Exactly solvable pieces for the spin-5/2 Heisenberg model on the bilayer Lieb lattice, J = (1, 3/4, 1/2)

Spins 5/2 sit on the infinite bilayer Lieb lattice. Its 2D cell has six sites (A1, A2, B1 to B4), and B1(0,1) is B1 shifted by (0,1) cells. Each cell's eleven bonds form three symmetry classes:
class 1, J₁ = 1: A1–B1, A1–B1(0,1), A1–B3, A1–B3(−1,0), A2–B2, A2–B2(0,1), A2–B4, A2–B4(−1,0) (in a layer, making separate nets)
class 2, J₂ = 3/4: A1–A2 (rungs, making dimers)
class 3, J₃ = 1/2: B1–B2, B3–B4 (rungs, making dimers)
H = Σ J Sᵢ·Sⱼ counts each bond once, with ħ = 1. Bound the ground-state energy per site, e.

Decimal bounds are rounded outwards (lower ones down, upper ones up). Gaps and percentages come from the printed numbers.

Let cₖ be the mean of ⟨S·S⟩ over class k. The classes have 4/3, 1/6 and 1/3 bonds per site, so e = (4/3)c₁ + (1/8)c₂ + (1/6)c₃. An operator inequality on a small piece, averaged over its symmetry copies, constrains c₁, c₂ and c₃ in any state. Minimizing e under such constraints gives a lower bound. A piece's sites are numbered as listed, and a sum of spins shares its letter with its quantum number.

Single bonds allow −35/4 ≤ c₁, c₂, c₃ ≤ 25/4, so e ≥ −455/32, with the optimum c = (−35/4, −35/4, −35/4).

Stars.
(a) On the three-arm star {B1, A1, B2, A1(0,−1)}, K = S₂+S₃+S₄ and T = S₁+K give S₁·K = (1/2)T(T+1) − (1/2)K(K+1) − 35/8, with minimum −85/4 at (K, T) = (15/2, 5) (next −75/4 at (13/2, 4), then −65/4 at (11/2, 3)). Its bonds 1–2, 1–4 (class 1) and 1–3 (class 3) give 2c₁ + c₃ ≥ −85/4, which the last optimum's −105/4 violates.
(b) On the four-arm star {A1, B1, B3, B1(0,1), B3(−1,0)}, K = S₂+S₃+S₄+S₅ and T = S₁+K give S₁·K = (1/2)T(T+1) − (1/2)K(K+1) − 35/8, with minimum −55/2 at (K, T) = (10, 15/2) (next −25 at (9, 13/2), then −45/2 at (8, 11/2)). Its four bonds of class 1 give 4c₁ ≥ −55/2, which the last optimum's −35 violates.
(c) On the five-arm star {A1, A2, B1, B3, B1(0,1), B3(−1,0)}, K = S₂+…+S₆ and T = S₁+K give S₁·K = (1/2)T(T+1) − (1/2)K(K+1) − 35/8, with minimum −135/4 at (K, T) = (25/2, 10) (next −125/4 at (23/2, 9), then −115/4 at (21/2, 8)). Its bonds 1–3, 1–4, 1–5, 1–6 (class 1) and 1–2 (class 2) give 4c₁ + c₂ ≥ −135/4, which the last optimum's −175/4 violates.
By (a), (b) and (c), e = (1/6)(2c₁ + c₃) + (1/8)(4c₁) + (1/8)(4c₁ + c₂) ≥ −85/24 − 55/16 − 135/32 = −1075/96, now at c = (−55/8, −25/4, −15/2).

Complete multipartite pieces.
(d) On the square {A1, B2, A2, B1} (opposite corners first), K = S₁+S₂, L = S₃+S₄ and T = K+L give K·L = (1/2)T(T+1) − (1/2)L(L+1) − (1/2)K(K+1), with minimum −30 at (K, L, T) = (5, 5, 0) (next −29 at (5, 5, 1)). Its bonds 1–4, 2–3 (class 1), 1–3 (class 2) and 2–4 (class 3) give 2c₁ + c₂ + c₃ ≥ −30, which the last optimum's −55/2 satisfies.
They gain nothing, as c = (−55/8, −25/4, −15/2) still satisfies the one inequality kept for these pieces.

Trial states give upper bounds.
Put A2, B1 and B3 down and A1, B2 and B4 up in every cell. Then 8 of 8, 1 of 1 and 2 of 2 bonds are antiparallel, so c = (−25/4, −25/4, −25/4) and e ≤ −325/32 = −10.15625.
On each antiparallel bond, with i up and j down, now apply exp(−2iθ SˣᵢSʸⱼ), and write s = sin θ, u = cos θ. These gates commute, and a partner of spin S shortens a site's mean spin by u^(2S). Summing 2S over a site's partners gives m = 25 (A1, A2) and 15 (B1, B2, B3, B4). With g = uᵐ⁻¹, a gated bond's ⟨S·S⟩ is multiplied by gᵢgⱼ + s(gᵢ + gⱼ):
  c₁ = −(25/4)u³⁸ − (25/4)su¹⁴ − (25/4)su²⁴
  c₂ = −(25/4)u⁴⁸ − (25/2)su²⁴
  c₃ = −(25/4)u²⁸ − (25/2)su¹⁴
At s = 0.05, c ≈ (−6.57004, −6.49209, −6.64891) and e ≤ −10.6797.

Each row keeps the pieces above it, except in the last column. Gaps run from the exact fractions above to the −10.6797 of the gated state, relative to its magnitude.
pieces added | inequalities kept for these pieces (the strongest for each left side) | e ≥ | gap | e ≥ from these and single bonds
single bonds | 6 | −14.2188 | 33% | −14.2188
stars | 7 | −11.1980 | 4.9% | −11.1980
complete multipartite pieces | 1 | −11.1980 | 4.9% | −13.5938
The last column also rests on:
  for complete multipartite pieces, e = (13/12)c₁ + (1/24)c₃ + (1/8)(2c₁ + c₂ + c₃) ≥ −455/48 − 35/96 − 15/4 = −435/32
Of the inequalities kept in all rows together, four aren't printed above, as no bound in the table needs them.

So −11.1980 ≤ e ≤ −10.6797. The gated state leaves slack 1.4610 in (a), 1.2198 in (b) and 0.9778 in (c). Multiplied by 1/6, 1/8 and 1/8, that is 47%, 29% and 24% of the gap of 0.5183. With e ≤ −10.6797, the inequalities above force −6.875 ≤ c₁ ≤ −6.095; c₂ ≤ −2.104; c₃ ≤ −4.390.

Varying J₃ alone needs no new inequality. The bound is then a broken line:
J₃ | optimal c | e ≥
0 to 5/4 | (−55/8, −25/4, −15/2) | −955/96 − (5/2)J₃
5/4 to 2 | (−25/4, −35/4, −35/4) | −905/96 − (35/12)J₃